Density-matrix conditions for a seven-site cluster with 12 bonds in the attractive Hubbard model

The seven sites have one orbital each, and the 12 bonds are 1–2–3–4–5–6, 1–4, 1–6, 1–7, 2–5, 2–6, 3–5 and 3–6. The Hamiltonian is H = −t Σ hᵢⱼ + U Σ nᵢ↑nᵢ↓, where hᵢⱼ = Σσ (c†ᵢσ cⱼσ + h.c.) hops along a bond. Here t = −1 and U = −2, so energies are in units of |t|.

We bound E₀, the lowest energy of this finite lattice model with eight electrons and any spin, by minimizing ⟨H⟩ under conditions that every two-electron density matrix obeys. The dual solutions are verified in interval arithmetic.

Bounds are rounded outwards (lower ones down, upper ones up). Gaps, gains and their percentages come from the printed numbers.

The one-electron levels are −2.524, −1 (twice), −0.593, 0.355, 1 and 3.762, so eight free electrons close a shell below a gap of 0.948. The best determinant found gives E₀ ≤ −15.1835 and a Lanczos vector of spin 0 over 1225 determinants gives E₀ ≤ −15.5237, a correlation energy of 0.3402.

Averaged over spin rotations and the four permutations of the sites that preserve H, the one- and two-electron density matrices have 287 distinct entries, which fix ⟨H⟩ and are tied by ⟨Σnᵢ⟩ = 8 and ⟨c†c(Σnᵢ − 8)⟩ = 0. Condition D asks for ⟨A†A⟩ ≥ 0 for every combination A of products cc, which gives blocks of 28 singlet and 21 triplet pairs. Alone, it lets all 28 electron pairs take the ground state of two electrons with the one-body terms divided by 7. That energy is at least −2.1281 for a singlet and −0.5035 for a triplet, so E₀ ≥ 28×(−2.1281) = −59.5868. This puts 2.65 electrons in one orbital.

Q does the same for c†c†, and G for c†c less a constant, with 49 charge and 49 spin operators. T1 and T2 ask for ⟨A†A + AA†⟩ ≥ 0 with A made of ccc or of c†cc, in which three-electron terms cancel; T2 has 343 spin-½ and 147 spin-3/2 operators. Symmetry splits the blocks further.

conditions | largest block | seconds | E₀ ≥ | gap/correlation energy
DQ | 17 | 0.06 | −33.468 | 5275%
DG | 27 | 0.1 | −15.5986 | 22%
DQG | 27 | 0.1 | −15.5672 | 13%
DQG + T1 | 50 | 0.4 | −15.5542 | 9.0%
DQG + T2 terms within a bond | 41 | 0.2 | −15.5664 | 13%
DQG + T2 terms on any two sites | 71 | 0.2 | −15.5571 | 9.8%
DQG + T1 + T2 | 155 | 2.0 | −15.5295 | 1.7%

The optima found violate the missing conditions by these lowest eigenvalues, for A with a unit vector of coefficients over distinct products of spin orbitals.

optimum | Q (singlet, triplet) | G (charge, spin) | T1 (spin ½, 3/2) | T2 (spin ½, 3/2)
D | −1.2, −1.1 | −6.0, −8.0 | −1.8, −1.7 | −8.0, −8.0
DQ | imposed | −2.0, −2.2 | −0.46, −0.46 | −2.2, −2.2
DG | −0.035, −0.0058 | imposed | −0.033, −0.0072 | −0.044, −0.021
DQG | imposed | imposed | −0.0064, −0.0027 | −0.012, −0.0057
DQG + T1 | imposed | imposed | imposed | −0.0057, −0.0027

A most violated T2 operator at the DQG optimum has 2%, 52% and 46% of its weight on one, two and three sites. Of the 0.0377 that T1 and T2 gain together, T1 alone brings 34% and T2 within bonds 2%. Taking one block out of DQG lowers its unrounded bound by 17.740 for G's spin block, 0.019 for Q's singlets, 0.012 for D's singlets and 0.010 for G's charge block, and by under 0.001 for D's triplets or Q's triplets. Some of the uncertified optimal moments compare with the symmetry-averaged trial state's as follows.

moment | DQ | DQG | all five | trial state
⟨n₁⟩ | 1.204 | 0.922 | 0.923 | 0.923
⟨n₂⟩ | 1.139 | 1.294 | 1.293 | 1.294
⟨n₃⟩ | 1.130 | 1.441 | 1.447 | 1.450
⟨n₄⟩ | 1.163 | 0.427 | 0.413 | 0.407
⟨n₇⟩ | 1.096 | 1.182 | 1.183 | 1.182
⟨n₁↑n₁↓⟩ | 2.149 | 0.292 | 0.287 | 0.286
⟨n₂↑n₂↓⟩ | 2.265 | 0.477 | 0.470 | 0.470
⟨n₃↑n₃↓⟩ | 2.280 | 0.562 | 0.558 | 0.558
⟨n₄↑n₄↓⟩ | 2.217 | 0.089 | 0.076 | 0.072
⟨n₇↑n₇↓⟩ | 2.349 | 0.452 | 0.451 | 0.450
⟨h₁₂⟩ | −0.204 | −0.527 | −0.522 | −0.519
⟨h₁₄⟩ | −0.255 | −0.541 | −0.536 | −0.536
⟨h₁₇⟩ | −0.104 | −1.574 | −1.585 | −1.590
⟨h₂₃⟩ | −0.157 | −0.661 | −0.666 | −0.669
⟨h₂₆⟩ | −0.060 | −1.322 | −1.332 | −1.331
⟨S₁·S₂⟩ | −0.014 | −0.021 | −0.024 | −0.024
⟨S₁·S₄⟩ | −0.022 | −0.023 | −0.025 | −0.025
⟨S₁·S₇⟩ | −0.004 | −0.162 | −0.166 | −0.167
⟨S₂·S₃⟩ | −0.009 | −0.038 | −0.040 | −0.040
natural occupation 3 | 1.161 | 1.955 | 1.959 | 1.960
natural occupation 4 | 1.079 | 1.897 | 1.905 | 1.909
natural occupation 5 | 1.079 | 0.102 | 0.101 | 0.098
natural occupation 6 | 1.079 | 0.073 | 0.057 | 0.053

As U varies, the first three rungs give these lower bounds.

U | best determinant | trial spin | E₀ ≤ | DQ | DG | DQG | last gap/correlation energy
−4 | −20.767 | 0 | −21.611 | −65.196 | −21.877 | −21.788 | 21%
1 | −7.851 | 0 | −7.960 | −8.185 | −7.986 | −7.974 | 13%
2 | −5.499 | 0 | −5.947 | −6.570 | −6.079 | −6.013 | 15%
4 | −1.501 | 0 | −2.561 | −3.913 | −3.167 | −2.855 | 28%
8 | 4.076 | 0 | 2.817 | 0.621 | 0.917 | 2.060 | 60%
16 | 13.022 | 0 | 11.820 | 8.980 | 6.962 | 10.612 | 100%